Three proposed lower bounds for 4 electrons (2 up, 2 down) in a 3D trap

In the 3D continuum and in oscillator units, 4 electrons (2 up, 2 down) have H = Σ (pᵢ² + rᵢ²)/2 + Σ 3/rᵢⱼ, with six pairs. E is the lowest energy.
Test these claims.
(a) The ground state without repulsion, at 8, has a mean rᵢⱼ² of 13/3. By Jensen's inequality E ≥ 8 + 18/√(13/3).
(b) The oscillator shells give at least 8, and by convexity the classical potential energy is at least 27/12^(1/3), so E ≥ 8 + 27/12^(1/3).
(c) Use 1/r ≥ 3/(2·2.7) − r²/(2·2.7³). An antisymmetric state of 4 fermions needs 3 quanta, so E ≥ 3/2 + (15/2)·√(1 − 12/2.7³) + 27/2.7.

Final and intermediate bounds are rounded outwards (lower ones down, upper ones up) unless marked otherwise, with their coefficients rounded in the safe direction. The gap comes from the printed bounds.

1. A determinant. Fill the unit oscillator's orbitals, labelled by Cartesian quanta: (0,0,0) (1,0,0) for spin up; (0,0,0) (0,1,0) for spin down. The pair distribution follows from the form factors ⟨a|e^(ik·r)|b⟩, quoted without e^(−x/2), where x = k²/2. Each mode contributes the Laguerre polynomial Lₙ(y) on the diagonal, and the squared modulus (m!/n!)y^(n−m)[Lₘ^(n−m)(y)]² between m < n quanta, with y half the square of that component of k. The squared form factors between different orbitals average to x/3 for (0,0,0)(1,0,0), (0,0,0)(0,1,0).
Averaged over directions, the square of the diagonal form factors' sum is 16 − 16x/3 + 8x²/15.
Exchange removes the sum of all squared moduli, 2 + x²/5 (spin up) and 2 + x²/5 (spin down).
Halving the rest, Σ⟨e^(ik·rᵢⱼ)⟩ = (6 − 8x/3 + x²/15)e^(−x). By Fourier transformation, xʲe^(−x) adds to ⟨rˢ⟩ the Gaussian's value times (−s/2)(1 − s/2)…(j − 1 − s/2).
In Σ⟨1/rᵢⱼ⟩ the powers of x count as 1, 1/2, 3/4 times √(2/π), which gives (6 − 4/3 + 0.05)·√(2/π) ≤ 3.7634.
No particle can lose a quantum, so the centre of mass is in its ground state, and the relative motion has the oscillator energy 2 + 9/2 = 13/2, half of it kinetic.

2. The upper bound. Stretching only the relative coordinates by t gives ⟨H⟩ ≤ 3/2 + 13/(4t²) + 13t²/4 + 11.291/t. At t = 1.35, E ≤ 17.58.

3. A bound that holds. 1/r is convex in r², so 1/r ≥ 3/(2d) − r²/(2d³) for any d > 0, which leaves a solvable oscillator. The sum of rᵢⱼ² is the particle number times the sum of squared distances from the centre of mass, so only the relative modes soften, to a frequency Ω. Here Ω² = 1 − 12/d³ and the constant is 27/d. Filling shells, the relative modes give at least (13/2)Ω. At and near the optimized d:
d = 2.4: Ω = √(1 − 12/2.4³) ≥ 0.3632 and E ≥ 3/2 + (13/2)·0.3632 + 27/2.4 ≥ 15.11
d = 2.7: Ω = √(1 − 12/2.7³) ≥ 0.6247 and E ≥ 3/2 + (13/2)·0.6247 + 27/2.7 ≥ 15.56
d = 3.3: Ω = √(1 − 12/3.3³) ≥ 0.8161 and E ≥ 3/2 + (13/2)·0.8161 + 27/3.3 ≥ 14.98

4. The claims.
(a) comes to about 16.65, which the bounds here don't decide. The argument fails. Jensen's inequality needs the mean rᵢⱼ² of the interacting state, which is free to expand.
(b) comes to 19.79 (rounded down), and is false: the trial state lies at least 2.21 below it. Both numbers use the whole trap.
(c) comes to about 16.19, which the bounds here don't decide. The argument fails. The spatial function is antisymmetric only within the 2 up and the 2 down, which needs two quanta.

Result: 15.56 ≤ E ≤ 17.58. The gap is 21.1% of the trial energy's rise above the free level, 17.58 − 8 = 9.58.